Vibrational levels v = 0 to 3 of ⁷Li²⁹Si

The ⁴Σ⁻ state of ⁷Li²⁹Si, not rotating and with electron spin ignored, is modelled in cm⁻¹ on the whole line by

H = −3.611 d²/dx² + V, V = 14190y² + 500y³ + 800y⁴ + 600y⁵ + 300y⁶, y = 1 − e⁻ˣ < 1.

Here x = 1.1(r − 2.378) for a bond length r in Å, and the reduced mass 5.6484 u gives the kinetic coefficient K = 3.611. V was fitted to CCSD(T)/def2-TZVPP energies from 1.98 to 3.09 Å (rms error 1 cm⁻¹ about its unrounded minimum) and made to keep a single well outside that range; the rounded numbers define H.

Enclose the eigenvalues E₀ < … < E₃. Could a single Morse curve have these 4 levels? All claims are about this model, not about experiment.

Bounds, including derived ones and any figure marked "at least", are rounded outwards (lower ones down, upper ones up). Unless stated otherwise, widths and differences come from the printed numbers.

A lower bound on E₃ from a trial function needs one on E₄ first. The Morse curve M = 14180(y + 0.002)² − 7 lies under V, since V − M ≈ 6.943 − 56.72y + 10y² + 500y³ + 800y⁴ + 600y⁵ + 300y⁶ is never negative for y ≤ 1 (Sturm's theorem). Its levels, 453.4711(v + ½) − 3.611(v + ½)² − 7, are lower bounds by the min–max principle: E₀ ≥ 218.8, E₁ ≥ 665.0, E₂ ≥ 1104.1, E₃ ≥ 1535.9 and E₄ ≥ 1960.4.

As trial functions take φ_v = exp(−(62.48 − v)x − 62.9e⁻ˣ) L_v^(124.96 − 2v)(125.8e⁻ˣ), with L a Laguerre polynomial. They are the eigenfunctions of a Morse curve close to 14287(y + 0.00127)², and their mean energies ε and variances σ² are rational. Kato's inequalities, ε − σ²/(β − ε) ≤ E_v ≤ ε + σ²/(ε − α) for E_(v−1) ≤ α < ε < β ≤ E_(v+1), pass each level's best bound so far to its neighbour. Going down, the first step is 1546.5658 − 29.25/(1960.4 − 1546.5658) for E₃. Going up from E₀ ≤ 225.653, the first step is 672.1312 + 11.21/446.4782 for E₁.

v | ε | σ² | lower | upper
0 | 225.6528 | 6.039 | 225.639 | 225.653
1 | 672.1312 | 11.21 | 672.105 | 672.157
2 | 1112.4243 | 12.01 | 1112.396 | 1112.452
3 | 1546.5658 | 29.25 | 1546.495 | 1546.634

Lehmann's method uses all functions at once: if (H − λ)(H − 1960.4) is negative on a j-dimensional space, at least j levels lie between λ and 1960.4, and as at most 4 lie below that, E_(4−j) > λ. Take exp(−(59.48 + k)x − 62.9e⁻ˣ) for k = 0, …, N − 1, which span φ₀ to φ₃ at N = 4. With Ritz values from above, the widths, in parts per million of the fundamental (446.5 cm⁻¹), are as follows. The first row is the table above, and the others are taken before rounding. Only the first row's time includes optimizing the exponents.

functions | E₀ | E₁ | E₂ | E₃ | time
one each | 31 | 120 | 130 | 310 | 500 ms
N = 4 | 0.10 | 6.9 | 25 | 150 | 7 ms
N = 8 | <0.001 | <0.001 | 0.0022 | 3.2 | 8 ms
N = 12 | <0.001 | <0.001 | <0.001 | <0.001 | 10 ms

Combining the same 4 functions divides the width by 310 for E₀, and by 2.1 for E₃. For v = 1, ε is provably below E_v (by 0.0026), so the mean alone would have been a false upper bound. The best of these enclosures for ⁷Li²⁹Si, rounded outwards, are:

v | E_v | E_v − 2E_(v−1) + E_(v−2)
0 | [225.64099, 225.64100] | –
1 | [672.13379, 672.13380] | –
2 | [1112.42208, 1112.42209] | [−6.20453, −6.20449]
3 | [1546.53021, 1546.53022] | [−6.18018, −6.18014]

A Morse spectrum has equal second differences, so these levels are not one. Extrapolating it from the lowest three gives 3E₂ − 3E₁ + E₀ for v = 3. That lies in [1546.50583, 1546.50590], and is too low by at least 0.024 cm⁻¹.

Gaps and ratios use the printed bounds unless stated. Intermediate decimals and uncertified values are each rounded from full precision.